Thermal correlation of the spin-½ Kitaev–Heisenberg model on the square–octagon lattice at T = 10

The infinite square–octagon lattice has sites A, B, C and D in each cell (x,y). With a bare letter meaning cell 0, the bonds of type 1 are the translates of A–B and C–D; those of type 2 are the translates of A–C and B–D; those of type 3 are the translates of A–D(0,−1) and B–C(−1,0). Each site has Pauli matrices X, Y, Z, and H is the sum of 2 XᵢXⱼ − YᵢYⱼ − ZᵢZⱼ over bonds of type 1, −XᵢXⱼ + 2 YᵢYⱼ − ZᵢZⱼ over bonds of type 2 and −XᵢXⱼ − YᵢYⱼ + 2 ZᵢZⱼ over bonds of type 3. Bound ⟨X₁X₂⟩, where spin 1 is on A and spin 2 is on B, in any equilibrium state at temperature T = 10 that has all of H's symmetries.

Bounds are rounded outwards (lower ones down, upper ones up), unless marked "about". Gaps come from the printed numbers.

In equilibrium no local operator a can lower the free energy, which gives the energy–entropy balance ⟨a†[H,a]⟩/T ≥ ⟨a†a⟩ ln(⟨a†a⟩/⟨aa†⟩). The right side is convex, and so at least its tangent (1 + t)⟨a†a⟩ − c⟨aa†⟩ whenever c ≥ eᵗ.

Number the nearby sites 3 = C, 4 = D(0,−1), 5 = D, 6 = C(−1,0). Then [H, X₁] = 2iZ₁Y₂ − 2iY₁Z₂ − 4iZ₁Y₃ − 2iY₁Z₃ + 2iZ₁Y₄ + 4iY₁Z₄ and [H, Z₁] = −4iY₁X₂ − 2iX₁Y₂ + 2iY₁X₃ + 4iX₁Y₃ + 2iY₁X₄ − 2iX₁Y₄, and so on. Symmetry, with complex conjugation, reduces the averages needed below to m₁ = ⟨X₁X₂⟩, m₂ = ⟨Y₁Y₂⟩, m₃ = ⟨Z₁Z₂⟩, m₄ = ⟨X₁X₄⟩, m₅ = ⟨Z₁Z₄⟩, m₆ = ⟨X₂X₃⟩, m₇ = ⟨Y₂Y₄⟩, m₈ = ⟨Z₂Z₃⟩, m₉ = ⟨Z₂Z₄⟩ and m₁₀ = ⟨X₂X₄⟩. Each inequality is scaled to whole numbers.

For a lower bound:
a = Z₂ − iX₁Y₂ + iY₁X₂ − Z₁ has ⟨a†a⟩ = 4 − 4m₁ − 4m₂ − 4m₃, ⟨aa†⟩ = 4 + 4m₁ + 4m₂ − 4m₃ and ⟨a†[H,a]⟩ = 8 − 24m₁ + 16m₄ − 16m₅ + 8m₆ − 8m₇ − 8m₈ + 16m₉ − 8m₁₀, and with t = 1, c = 11/4 gives 19 + 83m₁ + 95m₂ − 15m₃ + 8m₄ − 8m₅ + 4m₆ − 4m₇ − 4m₈ + 8m₉ − 4m₁₀ ≥ 0.
a = −iY₂ + X₁Z₂ − iY₁ + Z₁X₂ has ⟨a†a⟩ = 4 − 4m₁ + 4m₂ + 4m₃, ⟨aa†⟩ = 4 + 4m₁ + 4m₂ − 4m₃ and ⟨a†[H,a]⟩ = 24 − 40m₁ + 32m₂ + 32m₃ + 16m₄ − 16m₅ − 24m₆ + 8m₇ + 8m₈ − 16m₉ − 8m₁₀, and with t = 3/2, c = 9/2 gives 13 + 30m₁ + 14m₂ − 31m₃ + 2m₄ − 2m₅ − 3m₆ + m₇ + m₈ − 2m₉ − m₁₀ ≥ 0.
a = Z₂ − iX₁Y₂ − iY₁X₂ + Z₁ has ⟨a†a⟩ = 4 − 4m₁ + 4m₂ + 4m₃, ⟨aa†⟩ = 4 + 4m₁ − 4m₂ + 4m₃ and ⟨a†[H,a]⟩ = 24 − 40m₁ + 32m₂ + 32m₃ + 16m₄ − 16m₅ − 24m₆ + 8m₇ + 8m₈ − 16m₉ − 8m₁₀, and with t = 3/2, c = 9/2 gives 13 + 30m₁ − 31m₂ + 14m₃ + 2m₄ − 2m₅ − 3m₆ + m₇ + m₈ − 2m₉ − m₁₀ ≥ 0.
Added with weights 2, 2, 7, these make 155 + 436m₁ + m₂ + 6m₃ + 34m₄ − 34m₅ − 19m₆ + m₇ + m₈ − 2m₉ − 17m₁₀ ≥ 0. As no m exceeds 1 in size, m₁ ≥ −135/218, about −0.619.

For an upper bound:
a = Z₂ + iX₁Y₂ + iY₁X₂ + Z₁ has ⟨a†a⟩ = 4 + 4m₁ − 4m₂ + 4m₃, ⟨aa†⟩ = 4 − 4m₁ + 4m₂ + 4m₃ and ⟨a†[H,a]⟩ = −24 − 40m₁ + 32m₂ − 16m₃ + 16m₄ − 16m₅ + 24m₆ − 8m₇ + 8m₈ − 16m₉ + 8m₁₀, and with t = 1/4, c = 9/7 gives −79 − 495m₁ + 467m₂ − 51m₃ + 56m₄ − 56m₅ + 84m₆ − 28m₇ + 28m₈ − 56m₉ + 28m₁₀ ≥ 0.
a = Z₂ + iX₁Y₂ − iY₁X₂ − Z₁ has ⟨a†a⟩ = 4 + 4m₁ + 4m₂ − 4m₃, ⟨aa†⟩ = 4 − 4m₁ − 4m₂ − 4m₃ and ⟨a†[H,a]⟩ = −8 − 24m₁ + 16m₃ + 16m₄ − 16m₅ − 8m₆ + 8m₇ − 8m₈ + 16m₉ + 8m₁₀, and with t = 1/2, c = 5/3 gives −1 − 113m₁ − 95m₂ + 7m₃ + 12m₄ − 12m₅ − 6m₆ + 6m₇ − 6m₈ + 12m₉ + 6m₁₀ ≥ 0.
The positive operator (1 − X₂X₄)(1 − X₁X₄) gives 1 + m₁ − m₄ − m₁₀ ≥ 0.
Added with weights 1, 5, 54, these make −30 − 1006m₁ − 8m₂ − 16m₃ + 62m₄ − 116m₅ + 54m₆ + 2m₇ − 2m₈ + 4m₉ + 4m₁₀ ≥ 0. As no m exceeds 1 in size, m₁ ≤ 119/503, about 0.237.

Imposing this for every a on k connected sites, at 12 equally spaced t up to ±1.1, with stationarity and positive density matrices on k + 1 sites, is a semidefinite program. Gaps are relative to the size of a 14-site cluster's uncertified −0.20.
k | shapes of k sites | unknown averages | m₁ ≥ | m₁ ≤ | gap | time
1 | 1 | 5 | −1.000 | 1.000 | 1000% | 0.1 s
2 | 2 | 10 | −0.429 | −0.031 | 199% | 0.3 s
3 | 2 | 102 | −0.307 | −0.098 | 105% | 3 s

At k = 3, the range is [−0.708, 0.708] without the balance inequalities, [−0.688, −0.085] with only the negative t, [−0.307, −0.086] with only the positive t, and [−0.310, −0.095] with four t up to ±0.9. Leaving out stationarity gives [−0.308, −0.097]. At other temperatures, with the t spaced to suit, it is [−0.058, −0.043] at T = 40, [−0.130, −0.074] at T = 20, [−0.562, −0.077] at T = 5 and [−0.697, −0.0009] at T = 5/2.